A bulk donor with spin–orbit coupling along one axis, in a Zeeman field

In effective atomic units, H = ½p² + 0.6σ_yp_z − 0.2σ_z − 1/r, with Pauli matrices σ. Enclose E, the second level with L_z = m = 0 and even parity under z → −z combined with σ_z, in the 3D continuum.

Bounds are rounded outwards (lower ones down, upper ones up). Gaps and percentages come from the printed numbers.

Without the attraction, H₀ has the lowest band ½p² − √((0.6p_z)² + 0.2²). At its minimum the spin makes an angle with the field whose cosine is 5/9, and the energy is E₀ = −0.6²/2 − 0.2²/0.72 = −53/225.

Giving 0.23p² to the attraction puts its second level in this sector, n = 2, at −0.125/0.46. Then the band of H₀ − 0.23p² starts at −0.6²/1.08 − 0.54·0.2²/0.72 = −109/300. Together, E ≥ −0.6351.

To prove E ≥ ε, show that H − ε has at most one negative eigenvalue. For a share t of the kinetic energy, write H − ε = [t(p² + λ²)/2 − 1/r] + W. The bracket is diagonal in the Sturmians, which are Coulomb functions with the common exponent λ and ⟨1/r⟩ = 1. Its entries are tλn − 1, with n = radial nodes + ℓ + 1, so only the first few are negative. If W ≥ 0, then W ≥ WP(PWP)⁻¹PW for any projector P (Aronszajn), and with P on a few Sturmians that leaves a finite matrix.

Now P takes all Sturmians with n ≤ N. The upper bound is Rayleigh–Ritz's in the same shells, with its own λ, and both are checked in interval arithmetic.
N | functions | λ | t | lower | upper | gap/binding | seconds, given λ
2 | 3 | 0.85 | 0.45 | −0.53 | −0.325 | 1.3 | 0.009
3 | 6 | 0.85 | 0.35 | −0.440 | −0.377 | 0.38 | 0.01
5 | 15 | 0.85 | 0.3 | −0.4045 | −0.3969 | 0.046 | 0.01
7 | 28 | 0.85 | 0.29 | −0.39977 | −0.39928 | 0.0030 | 0.01
10 | 55 | 0.85 | 0.29 | −0.3994930 | −0.3994876 | 3.3e-5 | 0.01
14 | 105 | 0.85 | 0.29 | −0.3994909485 | −0.3994909390 | 5.8e-8 | 0.02
The binding energy obeys 0.1639353834 ≤ E₀ − E ≤ 0.1639353930, and relative gaps use its lower end. The earlier lower bound falls short of the best upper one by 144% (shared kinetic energy).

Keeping only the lowest angular momenta, at N = 10 and the same λ, with t searched afresh:
max ℓ | its weight in ψ at N = 14 (uncertified) | lower | upper
0 | 0.6990 | −0.53 | −0.324
1 | 0.1150 | −0.448 | −0.371
2 | 0.1339 | −0.429 | −0.388
3 | 0.0285 | −0.4070 | −0.3954
4 | 0.0188 | −0.4022 | −0.3981

The best Ritz function's moments (uncertified) are ⟨1/r⟩ ≈ 0.294, ⟨r⟩ ≈ 4.28, ⟨σ_yp_z⟩ ≈ −0.371 and ⟨σ_z⟩ ≈ 0.706.

Other levels, bounded the same way:
sector | level | lower | upper | level − E ≥ | ≤
m = 0, odd parity | 1 | −0.61832 | −0.61830 | −0.21883 | −0.21880
m = 1, even parity | 1 | −0.38518 | −0.38517 | 0.01431 | 0.01433
m = 1, odd parity | 1 | −0.35280 | −0.35279 | 0.04669 | 0.04671
m = 0, even parity | 1 | −0.81586 | −0.81585 | −0.41637 | −0.41635

Varying the Zeeman field:
Zeeman field | E₀ | binding at least | at most
0 | −0.18 | 0.12499 | 0.12501
0.1 | −349/1800 | 0.14518 | 0.14519
0.2 | −53/225 | 0.16393 | 0.16394
0.4 | −0.4 | 0.16425 | 0.16426
0.8 | −0.8 | 0.14408 | 0.14410
So the binding energy isn't monotonic in it.